Cutting planes from counting electrons and coupling spins: 5 electrons in 7 orbitals of CoB⁺ at 2.65 Å

CoB⁺, with its nuclei 2.65 Å apart along z. We keep 5 electrons in 7 localized ROHF/def2-TZVP orbitals of the doublet, and freeze the other 26. Filled in the mean field: 1 = s(B), 2 = dxy(Co). Half filled: 3 = sp(B). Empty: 4 = px(B), 5 = py(B), 6 = σ*(Co–B), 7 = dz²(Co).

H = Σ h_pq E_pq + ½ Σ (pq|rs)(E_pq E_rs − δ_qr E_ps), where E_pq = a_p†a_q + b_p†b_q, and a and b annihilate up and down electrons. Our bounds are for this finite model, defined by these rounded integrals, with h_pq = h_qp, (pq|rs) = (qp|rs) = (rs|pq) and all others zero. All energies are in millihartree.
h11 = −2010, h22 = −2167, h33 = −1740, h44 = −1694, h55 = −1694, h66 = −1546, h77 = −2097, h13 = 79, h16 = 48, h17 = −47, h36 = 18, h37 = 58, h67 = −237
(11|11) = 465, (11|22) = 223, (11|33) = 422, (11|44) = 444, (11|55) = 444, (11|66) = 237, (11|77) = 225, (22|22) = 886, (22|33) = 211, (22|44) = 190, (22|55) = 190, (22|66) = 406, (22|77) = 769, (33|33) = 461, (33|44) = 416, (33|55) = 416, (33|66) = 219, (33|77) = 212, (44|44) = 479, (44|55) = 430, (44|66) = 211, (44|77) = 190, (55|55) = 479, (55|66) = 211, (55|77) = 190, (66|66) = 301, (66|77) = 400, (77|77) = 788
(13|13) = 84, (14|14) = 87, (15|15) = 87, (16|16) = 23, (17|17) = 2, (23|23) = 1, (26|26) = 11, (27|27) = 38, (34|34) = 28, (35|35) = 28, (36|36) = 27, (37|37) = 3, (45|45) = 25, (46|46) = 6, (56|56) = 6, (67|67) = 57
(11|13) = −17, (11|16) = −58, (11|17) = 7, (11|36) = 53, (11|37) = −7, (11|67) = 12, (22|13) = −53, (22|16) = 26, (22|17) = 18, (22|36) = −57, (22|37) = −24, (22|67) = 152, (33|13) = 44, (33|16) = −33, (33|17) = 5, (33|36) = 61, (33|37) = −7, (33|67) = 13, (44|13) = 25, (44|16) = −52, (44|17) = 4, (44|36) = 56, (44|37) = −5, (44|67) = 7, (55|13) = 25, (55|16) = −52, (55|17) = 4, (55|36) = 56, (55|37) = −5, (55|67) = 7, (66|13) = −38, (66|16) = 1, (66|17) = 8, (66|36) = −20, (66|37) = −9, (66|67) = 49, (77|13) = −54, (77|16) = 26, (77|17) = 21, (77|36) = −55, (77|37) = −26, (77|67) = 162
(12|26) = 1, (13|16) = 13, (13|17) = −3, (13|36) = 17, (13|37) = 3, (13|67) = −8, (14|25) = 1, (14|34) = 20, (14|46) = −15, (14|47) = −1, (15|24) = 1, (15|35) = 20, (15|56) = −15, (15|57) = −1, (16|36) = −17, (16|67) = 6, (17|36) = −1, (17|37) = −2, (17|67) = 8, (23|26) = −3, (23|27) = −1, (26|27) = 9, (34|46) = 3, (35|56) = 3, (36|37) = 1, (36|67) = −10, (37|67) = −10

How far can a lower bound on the energy E of the lowest doublet be raised by linear inequalities that can be derived by hand, with no new matrix conditions? The variational 2-RDM (two-electron reduced density matrix) lower bound, or bootstrap, is a semidefinite program. Its unknowns are the one- and two-body moments (expectation values), and it minimizes ⟨H⟩ under conditions that the true state meets. The moments that it finds, the minimizer, need not be those of any state. They can be taken real, and averaged over spin rotations and the changes of orbitals' signs that leave H unchanged. For an open shell, averaging over rotations makes the program smaller but the bound weaker. We start with the sum rules ⟨N⟩ = 5, ⟨E_pq N⟩ = 5⟨E_pq⟩ and ⟨S²⟩ = ¾, and with ⟨O†O⟩ ≥ 0 for every O that removes two electrons (the P condition), adds two (Q) or moves one (G). At each step we try several further conditions, and keep the cheapest that gains at least two thirds as much as the best.

For orbital 1, say, α1 = a1†a1, β1 = b1†b1, α1′ = 1 − α1, n1 = E11, m1 = 2 − n1, q1 = n1 − 1, S1 is its spin, and z1, s1 and d1 project on zero, single and double occupation. A configuration lists the number of electrons in each orbital. The upper bound comes from a trial state, here the lowest doublet eigenvector, at −6799.787. Its main configurations, with their weights rounded down, are 2110001 83.6%, 2110010 8.4%, 2120000 2.5%, 0112001 1.7%, 0110201 1.7%, 1102001 0.29%. Numbers are computed in floating point unless they are called proved. Proved bounds are rounded outwards. Unproved energies and gains can be off by 1 in their last digit, as we round them so that they add up. Working uses the printed numbers, an expectation value given without working uses the unrounded moments, and a 0 may be a small number rounded.

Step 1. P, Q and G give −6811.685, which leaves a gap of 11.898. We show a few of the moments, rounded, in units of 10⁻⁴. We mostly pick ones that differ a lot from the trial state's, or that a test below depends on.
moment | meaning | trial state | minimizer
q7 | excess electrons in dz²(Co) | −1167 | −1368
z1 | s(B) empty | 409 | 669
q2q7 | excess electrons in dxy(Co) times excess electrons in dz²(Co) | 0 | −128
S1·S3 | spin correlation of s(B) and sp(B) | −9 | 192
S2·S3 | spin correlation of dxy(Co) and sp(B) | −4707 | −2787
S2·S4 | spin correlation of dxy(Co) and px(B) | 0 | −421
E41² | a pair from s(B) to px(B) | −2754 | −3446
Against the trial state, the minimizer changes the terms of H that move no electrons by +15.52. Among the others, it saves most on moving a pair from s(B) to px(B) (−6.02), then a pair from s(B) to py(B) (−6.02), then an electron from s(B) to σ*(Co–B) (−4.60).

To find the numbered tests, we scan thousands of simple inequalities at the minimizer, and pick a few that it breaks, favouring short ones with a large estimated gain.

(1) X = −q2 − q7, or 2 less the electrons in dxy(Co) and dz²(Co), takes integer values, so X² ≥ X.
⟨X⟩ = ⟨−q2 − q7⟩ = −(−86) − (−1368) = 1454
⟨X²⟩ = ⟨2 − s2 − s7 + 2 q2q7⟩ = 20000 − 9911 − 8567 + 2(−128) = 1266
⟨½X(X − 1)⟩ = ½(1266) − ½(1454) = −94, which is impossible. The trial state gives 6.1.

(2) The spin of sp(B) can couple to s(B) only while that holds one electron, and S1·S3 is −¾ in a singlet and ¼ in a triplet. So S1·S3 ≤ ¼ s1.
⟨¼ s1 − S1·S3⟩ = ¼(158) − 192 = −152.5, which is impossible. The trial state gives 38. Mixing in 152.5/190.5 ≈ 80% of the trial state would repair it, so alone it can close at most that much of the gap.

(3) W = S2·S4 − 3 S3·S4 vanishes unless px(B) has an unpaired electron. If only orbital 2 has one too, W ≥ −¾, and if only 3 has, W ≥ −¾. If both have, W is −½ in the quartet and ½ ± ½√13 in the doublets. So, rounding down, W ≥ −(11/8) s4.
⟨(11/8) s4 + S2·S4 − 3 S3·S4⟩ = (11/8)(108) + (−421) − 3(140) = −692.5, which is impossible. The trial state gives 0.

A condition's cost is its number of Lagrange multipliers: one for an equation or inequality, and r(r + 1)/2 for each spin block with r rows, which makes 3724 for P, Q and G. Its gain is the rise in the bound when we add it and solve again.
condition | cost | gain
(1) alone | 1 | 0.269
(2) alone | 1 | 0.655
(3) alone | 1 | 0.151
(1), (2) and (3) | 3 | 1.218
(1) for every choice of orbitals | 21 | 0.269
(2) for every choice of orbitals | 42 | 0.810
(3) for every choice of orbitals | 210 | 1.511
We keep (1), (2) and (3), and the gap falls to 10.680.

Step 2.
moment | meaning | trial state | minimizer
d5 | py(B) doubly occupied | 238 | 363
m1q3 | holes in s(B) times excess electrons in sp(B) | −14 | −472
S2·S3 | spin correlation of dxy(Co) and sp(B) | −4707 | −2860
S2·S5 | spin correlation of dxy(Co) and py(B) | 0 | −573
E61 | an electron from s(B) to σ*(Co–B) | −47 | 285

(4) W = S2·S5 − 2 S3·S5 vanishes unless py(B) has an unpaired electron. If only orbital 2 has one too, W ≥ −¾, and if only 3 has, W ≥ −½. If both have, W is −¼ in the quartet and ¼ ± ½√7 in the doublets. So, rounding down, W ≥ −(9/8) s5.
⟨(9/8) s5 + S2·S5 − 2 S3·S5⟩ = (9/8)(183) + (−573) − 2(119) ≈ −605, which is impossible. The trial state gives 0.

(5) The spin of py(B) can't pair fully with dxy(Co) and dz²(Co) at once. They have spin j ≤ 1, and its product with a spin ½ is at least −(j + 1)/2. So S5·(S2 + S7) ≥ −s5.
⟨s5 + S2·S5 + S5·S7⟩ = 183 + (−573) + (−488) = −878, which is impossible. The trial state gives 0.

(6) An orbital that is empty or doubly occupied acts as a spin ½ (Anderson's pseudospin), which adding a pair flips. W = ¼[(n1 − 1)(n3 − 1) − (E13² + E31²)] is a product of the pseudospins of s(B) and sp(B). It is ¼ or −¾ if neither is singly occupied, and otherwise 0. So W ≤ ¼(1 − s3).
⟨¼(1 − s3) − W⟩ = ⟨¼ − ¼ q3 − ¼ s3 + ¼ m1q3 + ½ E31²⟩ = 2500 − ¼(−77) − ¼(9533) + ¼(−472) + ½(−183) = −73.5, which is impossible. The trial state gives 35. So alone it can close at most 73.5/108.5 ≈ 68% of the gap.

A triangle inequality says that the probabilities of an occupation pattern on three spin orbitals and of its opposite have a nonnegative sum.
condition | cost | gain
(4) alone | 1 | 0.217
(5) alone | 1 | 0.284
(6) alone | 1 | 0.129
(4), (5) and (6) | 3 | 0.374
(6) for every choice of orbitals | 42 | 0.214
(5) for every choice of orbitals | 105 | 0.530
(4) for every choice of orbitals | 210 | 0.653
all triangle inequalities | 728 | 0.537
We keep (5) for every choice of orbitals, and the gap falls to 10.150.

Step 3.
moment | meaning | trial state | minimizer
m1q2 | holes in s(B) times excess electrons in dxy(Co) | 0 | −212
n6q7 | electrons in σ*(Co–B) times excess electrons in dz²(Co) | −898 | −1077
S2·S3 | spin correlation of dxy(Co) and sp(B) | −4707 | −3927
S3·S5 | spin correlation of sp(B) and py(B) | 0 | 117
E61 | an electron from s(B) to σ*(Co–B) | −47 | 257

(7) The spin of sp(B) can couple to py(B) only while that holds one electron. So S3·S5 ≤ ¼ s5.
⟨¼ s5 − S3·S5⟩ = ¼(95) − 117 ≈ −93, which is impossible. The trial state gives 0.

(8) X = α2 + β2 + α6 + α7 − 1 takes integer values, so X(X − 1) ≥ 0.
⟨½X(X − 1)⟩ = ⟨1 − α2 − β2 − α6 − α7 + α2β2 + α2α6 + β2α6 + α2α7 + β2α7 + α6α7⟩ = 10000 − 4986 − 4986 − 575 − 4322 + 4 + 356 + 186 + 2857 + 1429 + 4 = −33, which is impossible. The trial state gives 6.1. So alone it can close at most 33/39.1 ≈ 84% of the gap.

(9) W = ¼[(n1 − 1)(n2 − 1) + (E12² + E21²)] is a product of the pseudospins of s(B) and dxy(Co). It is ¼ or −¾ if neither is singly occupied, and otherwise 0. So W ≤ ¼(1 − s2).
⟨¼(1 − s2) − W⟩ = ⟨¼ − ¼ q2 − ¼ s2 + ¼ m1q2 − ½ E21²⟩ = 2500 − ¼(−28) − ¼(9965) + ¼(−212) − ½(31) ≈ −53, which is impossible. The trial state gives 0.

condition | cost | gain
(7) alone | 1 | 0.116
(8) alone | 1 | 0.057
(9) alone | 1 | 0.069
(7) for every choice of orbitals | 42 | 0.211
(9) for every choice of orbitals | 42 | 0.095
(8) for every choice of orbitals | 105 | 0.063
(4) for every choice of orbitals | 210 | 0.168
all triangle inequalities | 728 | 0.108
We keep (7) for every choice of orbitals, and the gap falls to 9.939.

Step 4.
moment | meaning | trial state | minimizer
m1q2 | holes in s(B) times excess electrons in dxy(Co) | 0 | −217
S2·S3 | spin correlation of dxy(Co) and sp(B) | −4707 | −3720
S4·S7 | spin correlation of px(B) and dz²(Co) | 0 | −229
E61 | an electron from s(B) to σ*(Co–B) | −47 | 246
E32² | a pair from dxy(Co) to sp(B) | 0 | −47
Against the trial state, the minimizer changes the terms of H that move no electrons by +17.91. Among the others, it saves most on moving an electron from s(B) to σ*(Co–B) (−5.40), then a pair from s(B) to px(B) (−4.16), then a pair from s(B) to py(B) (−4.16).

(10) X = α1′ + α2 + β2 − 1 takes integer values, so X(X − 1) ≥ 0.
⟨½X(X − 1)⟩ = ⟨1 − α1′ − α2 − β2 + α1′α2 + α1′β2 + α2β2⟩ = 10000 − 716 − 4987 − 4987 + 317 + 291 + 4 = −78, which is impossible. The trial state gives 0.

(11) W = ¼[(n2 − 1)(n3 − 1) − (E23² + E32²)] is a product of the pseudospins of dxy(Co) and sp(B). It is ¼ or −¾ if neither is singly occupied, and otherwise 0. So W ≤ ¼(1 − s2).
⟨¼(1 − s2) − W⟩ = ⟨¼ − ¼ s2 − ¼ q2q3 + ½ E32²⟩ = 2500 − ¼(9965) − ¼(90) + ½(−47) ≈ −37, which is impossible. The trial state gives 0.

condition | cost | gain
(10) alone | 1 | 0.053
(11) alone | 1 | 0.062
(10) and (11) | 2 | 0.103
(10) for every choice of orbitals | 42 | 0.076
(11) for every choice of orbitals | 42 | 0.128
(4) for every choice of orbitals | 210 | 0.014
all triangle inequalities | 728 | 0.089
We keep (10) and (11), and the gap falls to 9.836.

One more scan finds no promising inequality that differs much from the earlier tests, so we stop.

Erdahl's T1 condition is ⟨O†O + OO†⟩ ≥ 0 for any sum O of products of three annihilators. The three-body terms cancel. T2 is like T1, but for products of a creator followed by two annihilators. T2′ extends T2 by letting each of its two squares add its own single annihilators, on any of the same orbitals, to O.
These four additions cost 152, and close 17% of the gap. Leaving out each addition in turn would lose 0.333, 0.588, 0.213 and 0.103. For comparison, P, Q and G would leave 9.010 with all of T1 at a cost of 6958, or 0.372 with all of T2′ at a cost of 74781. On top of all of T2′, our inequalities would still gain 0.039, so it doesn't imply them all.

For the member of the multiplet with Sz = S, which S₊ annihilates, instead of the average over rotations, P, Q and G alone would cost 10675 and leave an energy gap of 9.611.

For the conditions that we kept, the Lagrange multipliers write H as a constant plus terms with nonnegative expectation values (a sum-of-squares certificate, too long to print). Rounding them and the trial state, checking in exact arithmetic and rounding the result outwards proves −6809.624 ≤ E ≤ −6799.787.
Evaluating the certificate in the trial state shows where the remaining gap is, rounded so as to add up: 1.589 in P, 1.645 in Q, 6.271 in G, 0.173 in (1), (2) and (3), 0.006 in (5) for every choice of orbitals and 0.152 in (7) for every choice of orbitals. The other condition has under 0.001.